The Neumann gap of a polyomino of 24 squares

· · · A · · ·
· · B C D E ·
· F G H · · ·
I J K L M N ·
O P Q R S T U
· · V · W · ·
· · · · X · ·

With ∂ψ/∂n = 0 on the boundary of these 24 unit squares, the continuum −∇² has λ₁ = 0. Bound λ₂. Does the Payne–Weinberger bound for convex regions survive?

Bounds are rounded outwards (lower ones down, upper ones up). Widths and ratios come from the printed bounds.

Let m be the mean of ψ on a square. Over adjacent pairs, Σ(m − m′)² ≤ ∫|∇ψ|², and the variance within the squares is at most ∫|∇ψ|²/π². Adding the variances between and within them gives 1/λ₂ ≤ 1/a + 1/π², where a is the gap of the squares' graph Laplacian.

Dropping BG, FJ, GK, OP, PQ, QR, RS and ST leaves a tree. Join every pair of squares by its path. By Cauchy–Schwarz, 24/a is at most the largest total length of the paths through one link.

link | smaller side | sizes | each side's summed distances to it | total length
HL | ABCDEFGH | 8, 16 | 13, 38 | 8×16 + 16×13 + 8×38 = 640
LM | MNSTUWX | 7, 17 | 12, 40 | 7×17 + 17×12 + 7×40 = 603
KL | IJKOPQV | 7, 17 | 11, 41 | 7×17 + 17×11 + 7×41 = 593
CH | ABCDE | 5, 19 | 5, 57 | 5×19 + 19×5 + 5×57 = 475
JK | IJOP | 4, 20 | 4, 61 | 4×20 + 20×4 + 4×61 = 404
MN | NTU | 3, 21 | 3, 63 | 3×21 + 21×3 + 3×63 = 315
MS | SWX | 3, 21 | 3, 63 | 3×21 + 21×3 + 3×63 = 315
NT | TU | 2, 22 | 1, 84 | 2×22 + 22×1 + 2×84 = 234
SW | WX | 2, 22 | 1, 84 | 2×22 + 22×1 + 2×84 = 234
IJ | IO | 2, 22 | 1, 82 | 2×22 + 22×1 + 2×82 = 230
CD | DE | 2, 22 | 1, 78 | 2×22 + 22×1 + 2×78 = 222
KQ | QV | 2, 22 | 1, 66 | 2×22 + 22×1 + 2×66 = 198
GH | FG | 2, 22 | 1, 64 | 2×22 + 22×1 + 2×64 = 194
TU | U | 1, 23 | 0, 106 | 23 + 106 = 129
WX | X | 1, 23 | 0, 106 | 23 + 106 = 129
IO | O | 1, 23 | 0, 104 | 23 + 104 = 127
DE | E | 1, 23 | 0, 100 | 23 + 100 = 123
QV | V | 1, 23 | 0, 88 | 23 + 88 = 111
FG | F | 1, 23 | 0, 86 | 23 + 86 = 109
JP | P | 1, 23 | 0, 84 | 23 + 84 = 107
AC | A | 1, 23 | 0, 80 | 23 + 80 = 103
BC | B | 1, 23 | 0, 80 | 23 + 80 = 103
LR | R | 1, 23 | 0, 58 | 23 + 58 = 81

So a ≥ 3/80 and λ₂ ≥ 0.0373. The full Laplacian has the diagonal (1, 2, 4, 2, 1, 2, 4, 3, 2, 4, 4, 4, 3, 2, 2, 3, 4, 3, 4, 3, 1, 1, 2, 1). With 0.142 taken off it, the pivots are 0.858, 1.86, 2.15, 1.39, 0.141, 1.86, 2.37, 0.148, 1.86, 1.59, −6.77, 11.9, 2.77, 1.50, 1.24, 1.50, 3.17, 2.57, 2.99, 1.66, 0.256, 0.522, 1.17, 0.0018. Only K's is negative, so a > 0.142 and λ₂ ≥ 0.139. From above, try a bilinear ψ with these corner values:

  ·   ·   ·  18  18   ·   ·   ·
  ·   ·  12  15  18  22  24   ·
  ·   7   9  10  14  22  24   ·
  6   6   6   4  −2 −14 −17   ·
  6   5   3  −2  −8 −15 −19 −21
  5   5   1  −3 −13 −17 −20 −21
  ·   ·  −1  −1 −21 −21   ·   ·
  ·   ·   ·   · −23 −23   ·   ·

Summed from A to X, ∫|∇ψ|² = (36 + 124 + 196 + 256 + 24 + 34 + 132 + 832 + 4 + 34 + 204 + 432 + 640 + 88 + 4 + 64 + 136 + 454 + 264 + 88 + 16 + 40 + 256 + 24)/6 = 2191/3, ∫ψ² = (10728 + 4822 + 7408 + 13120 + 19056 + 1780 + 1956 + 1912 + 1192 + 916 + 372 + 360 + 3736 + 9550 + 994 + 472 + 70 + 1744 + 6450 + 11386 + 14770 + 52 + 11788 + 17436)/36 = 71035/18 and ∫ψ = 1. Without its mean, ψ gives λ₂ ≤ 0.186. On triangles of diameter h, Crouzeix–Raviart elements with Liu's correction, and conforming linear ones, give these lower and upper bounds:

h | edges | lower | upper | width/upper | time
1 | 161 | 0.151 | 0.188 | 20% | 8 ms
1/2 | 610 | 0.161 | 0.176 | 8.5% | 20 ms
1/4 | 2372 | 0.1656 | 0.1714 | 3.4% | 30 ms
1/8 | 9352 | 0.1673 | 0.1696 | 1.4% | 0.3 s (also bounding λ₃ to λ₆)

The farthest corners are 2 apart across and 7 in height. For a convex region, Payne and Weinberger would give λ₂ ≥ π²/53 = 0.1862. Here that is false: it is 1.10 times the upper bound 0.1696, and the bilinear trial state already refutes it.